Lower bounds from smaller clusters, for ⁷Li p̄ μ⁻ μ⁻

Four point charges move in continuous three-dimensional space, with H = Σ pᵢ²/2mᵢ + Σᵢ<ⱼ qᵢqⱼ/rᵢⱼ and ħ = 1. Particles 1 to 4 are ⁷Li, p̄, μ⁻, μ⁻, with charges +3, −1, −1, −1 and masses 61.84, 8.88, 1, 1 in muon masses, so that energies are in muonic hartree. Only Coulomb forces act, and nothing decays. E is the bottom of the spectrum, at zero total momentum, with identical particles symmetric in space. Labels such as 12 name groups of particles. Bound E by splitting H.

Bounds are rounded outwards (lower ones down, upper ones up), with each ν in the sums over pairs rounded down. Gaps, and percentages of them, come from the printed numbers.

If H is split into pieces, E is at least the sum of their ground energies. An attraction −g/r with kinetic energy νk²/2, where the momentum k is conjugate to the separation, has the ground energy −g²/(2ν). An isolated pair has ν = 1/mᵢ + 1/mⱼ:
attracting pairs | g | ν | energy alone
12 | 3 | 1/61.84 + 1/8.88 | −34.94
13, 14 | 3 | 1/61.84 + 1 | −4.428

Drop the repulsions (23, 24, 34) and divide each particle's kinetic energy equally among its attractions. Rounded down, the pairs get ν₁₂ = 0.1180; ν₁₃ = ν₁₄ = 1.005, so E ≥ −½[9/0.1180 + 2 × 9/1.005] ≥ −47.10. Better, particle 1 gives all to 12. Then ν₁₂ = 0.1287; ν₁₃ = ν₁₄ = 1, and E ≥ −½[9/0.1287 + 2 × 9/1] ≥ −43.97.

At zero total momentum p₁ can be eliminated, and any combination Σcₙpₙ with cⱼ − cᵢ = 1 (and c₁ = 0) is conjugate to the separation of i and j. A semidefinite program picks
k₁₂ = p₂ + 0.111p₃ + 0.111p₄, ν₁₂ = 0.1287
k₁₃ = 0.002p₂ + p₃ + 0.007p₄, ν₁₃ = 1.014
k₁₄ = 0.002p₂ + 0.007p₃ + p₄, ν₁₄ = 1.014
To three decimals, Σνk² is 0.129p₂² + 1.016p₃² + 1.016p₄² + 0.033p₂·p₃ + 0.033p₂·p₄ + 0.032p₃·p₄, and twice the kinetic energy is 0.129p₂² + 1.016p₃² + 1.016p₄² + 0.032p₂·p₃ + 0.032p₂·p₄ + 0.032p₃·p₄. Unrounded, the latter minus the former is positive semidefinite. So E ≥ −½[9/0.1287 + 2 × 9/1.014] ≥ −43.85.

A triple can also keep part of a repulsion. Each takes a positive part of the kinetic form, which fixes its three ν (rounded here, with their shares of the isolated values; the rest of each is spent in triples that lack that pair). Its energy is at least inf (hφ)/φ for its Hamiltonian h and any φ > 0 (Barta). Here log φ is a polynomial of 255 terms in compactified distances, and Bernstein expansions verify the infimum. With optimized shares:
123 (and likewise 124): potential −1.5/r₁₂ − 1.29/r₁₃ + 1/r₂₃, with ν₁₂ = 0.06439 (50%), ν₁₃ = 0.19288 (19%), ν₂₃ = 0.23373 (21%). Its pair 12 alone would have −17.47, and the triple is above −17.752.
134: potential −1.71/r₁₃ − 1.71/r₁₄ + 1/r₃₄, with ν₁₃ = 0.8226 (81%), ν₁₄ = 0.8226 (81%), ν₃₄ = 1.5783 (79%). Its pair 13 alone would have −1.777, and the triple is above −2.442.
So E ≥ −2 × 17.752 − 2.442 ≥ −37.95.

From above, 200 correlated Gaussians give E ≤ −37.83, in ball arithmetic. Relative to that energy:
pieces | E ≥ | gap | seconds
pairs, equal shares | −47.10 | 25% | –
pairs, tuned shares | −43.97 | 16% | –
pairs, mixed momenta | −43.85 | 16% | 0.04
triples | −37.95 | 0.32% | 33
Thus −37.95 ≤ E ≤ −37.83, from the row for triples. Triples close 98% of the gap that pairs leave.

The rest is uncertified. The triples' own trial energies add up to −37.85, so up to about 83% of their gap comes from bounding them, and the rest from the splitting. With the repulsions dropped, the best triples would give about −43.8. In the Gaussian state the repulsion is 3.34 (23, 24) and 0.945 (34), or 71% of the pairs' gap of 6.02. Each triple's mean in that state exceeds its bound. The last column is the loss, relative to |E|, of the best splitting without that triple and its copies.
triple | mean | excess, over all copies | loss without it
123 (×2) | −17.703 | 0.098 | 11%
134 | −2.433 | 0.009 | 2.9%

The relaxations' optimal ⟨1/r⟩, beside the Gaussian state's:
pairs | coupling | pairs' optimum | triples' optimum | Gaussians
12 | −3 | 23.3 | 23 | 23.3
13, 14 | −3 | 2.96 | 1.7 | 1.69
23, 24 | +1 | dropped | 1.7 | 1.67
34 | +1 | dropped | 0.94 | 0.945